Stability against breakup of an exciton on a neutral donor with hole mass 1 and electron mass 1.25 in a plane

Four point charges move in a continuous plane, with H = Σ pᵢ²/2mᵢ + Σᵢ<ⱼ qᵢqⱼ/rᵢⱼ and ħ = 1. Particles 1 to 4 have charges +1, −1, −1, +1 and masses ∞, 1.25, 1.25, 1. E is the bottom of the spectrum, with identical particles symmetric in space. Labels such as 12 name groups of particles. Is there a bound state, and by how much?

All bounds are rounded outwards (lower ones down, upper ones up), with T and the required −V rounded up. Percentages come from the printed numbers and, except the first trial function's, are rounded down.

By the HVZ theorem the continuum starts at the lowest breakup into two fragments. A trial energy proves binding only against lower bounds on those. A fragment with no attraction counts as 0, and a pair with attraction −g/r and ν = 1/mᵢ + 1/mⱼ has −2g²/ν. Triples are bounded below by a verified local energy (Barta) or by their pairs. Upper bounds come from Gaussians or from their own breakups. Rounded outwards:
12, 13: g = 1, ν = 0.8, energy −2.5
24, 34: g = 1, ν = 1.8, energy [−1.1112, −1.1111]
123: [−2.8201, −2.8003], at least 12% below its pair 12
124, 134: [−2.5078, −2.5011], at least 0.044% below its pair 12
234: [−1.2612, −1.2509], at least 12% below its pair 24

The breakups, up to symmetry, are:
fragments | their charges | energy
12 + 34 | 0, 0 | [−3.6112, −3.6111]
123 + 4 | −1, +1 | [−2.8201, −2.8003]
124 + 3 | +1, −1 | [−2.5078, −2.5011]
234 + 1 | −1, +1 | [−1.2612, −1.2509]
14 + 23 | +2, −2 | 0
The lowest is 12 + 34.

A first trial function is exp(−Σ aᵢⱼrᵢⱼ²), with a₁₂ = a₁₃ = 1.1, a₂₄ = a₃₄ = 0.20 and the rest zero. Its kinetic energy is Σaν ≈ (2 × 1.1 × 0.8 + 2 × 0.20 × 1.8) ≈ 2.48. Each ⟨1/r⟩ is √(2π/Ω), where Ω is the pair's resistance in a network of conductances aᵢⱼ: Ω₁₂ = Ω₁₃ = 0.8392, Ω₁₄ = 2.955, Ω₂₃ = 1.538, Ω₂₄ = Ω₃₄ = 2.885. The potential energy is −2 × 2.736 + 1.458 + 2.021 − 2 × 1.476 ≈ −4.95. The total, about −2.47, is 32% short of −3.6112.

Sums of such Gaussians, symmetrized and with every aᵢⱼ locally optimized as a random search adds terms, under a growing cap on their widths, give in ball arithmetic the upper bounds U. Margins are relative, and rounded down.
Gaussians | U | margin below −3.6112 | seconds
1 | −3.03 | −16.1% | 0.02
3 | −3.66 | 1.35% | 0.06
8 | −3.91 | 8.27% | 0.2
20 | −3.9995 | 10.7% | 0.9
60 | −4.0170 | 11.2% | 2.5
200 | −4.0185 | 11.2% | 10

U first passes −3.6112 with three Gaussians. The system is bound, by at least 0.407. A separate splitting of H into triples gives E ≥ −4.692, so the binding energy is at most 1.09.

In the last trial state (⟨1/r⟩ is rounded so as to raise the energy, and ⟨r⟩ is uncertified):
pairs | qᵢqⱼ | ⟨1/r⟩ | ⟨r⟩ | ⟨r⟩ of the pair alone
12, 13 | −1 | 3.7003 | 0.606 | 0.400
14 | +1 | 1.4908 | 1.02 | –
23 | +1 | 1.6963 | 0.945 | –
24, 34 | −1 | 1.9116 | 0.987 | 0.900
Its potential energy is thus V ≤ −8.0367, and its kinetic energy is found to be T ≤ 2.0565/m₂ + 2.0565/m₃ + 0.72815/m₄. For other masses the same state, best dilated, gives E ≤ −V²/(4T). That proves binding if it's below each breakup whose fragments don't have opposite charges, since a 1/r tail binds any that do. For example:
change | T | E ≤ | those breakups ≥ | verdict
m₂ × 0.5 | 5.6638 | −2.850 | −3.270 (13 + 24) | undecided
m₂ × 0.9 | 4.2014 | −3.843 | −3.559 (13 + 24) | bound
m₂ × 1.1 | 3.8690 | −4.173 | −3.862 (12 + 34) | bound
m₂ × 2 | 3.1960 | −5.052 | −6.112 (12 + 34) | undecided
m₄ × 0.5 | 4.7467 | −3.401 | −3.215 (12 + 34) | bound
m₄ × 0.9 | 4.0995 | −3.938 | −3.547 (12 + 34) | bound
m₄ × 1.1 | 3.9524 | −4.085 | −3.671 (12 + 34) | bound
m₄ × 2 | 3.6545 | −4.418 | −4.039 (12 + 34) | bound
m₂ and m₃ × 0.5 | 7.3090 | −2.209 | −2.020 (12 + 34) | bound
m₂ and m₃ × 0.9 | 4.3842 | −3.683 | −3.309 (12 + 34) | bound
m₂ and m₃ × 1.1 | 3.7195 | −4.341 | −3.908 (12 + 34) | bound
m₂ and m₃ × 2 | 2.3734 | −6.803 | −6.429 (12 + 34) | bound
At the original masses it's enough that −V ≥ 7.6190 > √(4 × 4.0186 × 3.6112). The repulsions add up to at most 3.188 and can only raise thresholds, so they could all be 13% stronger.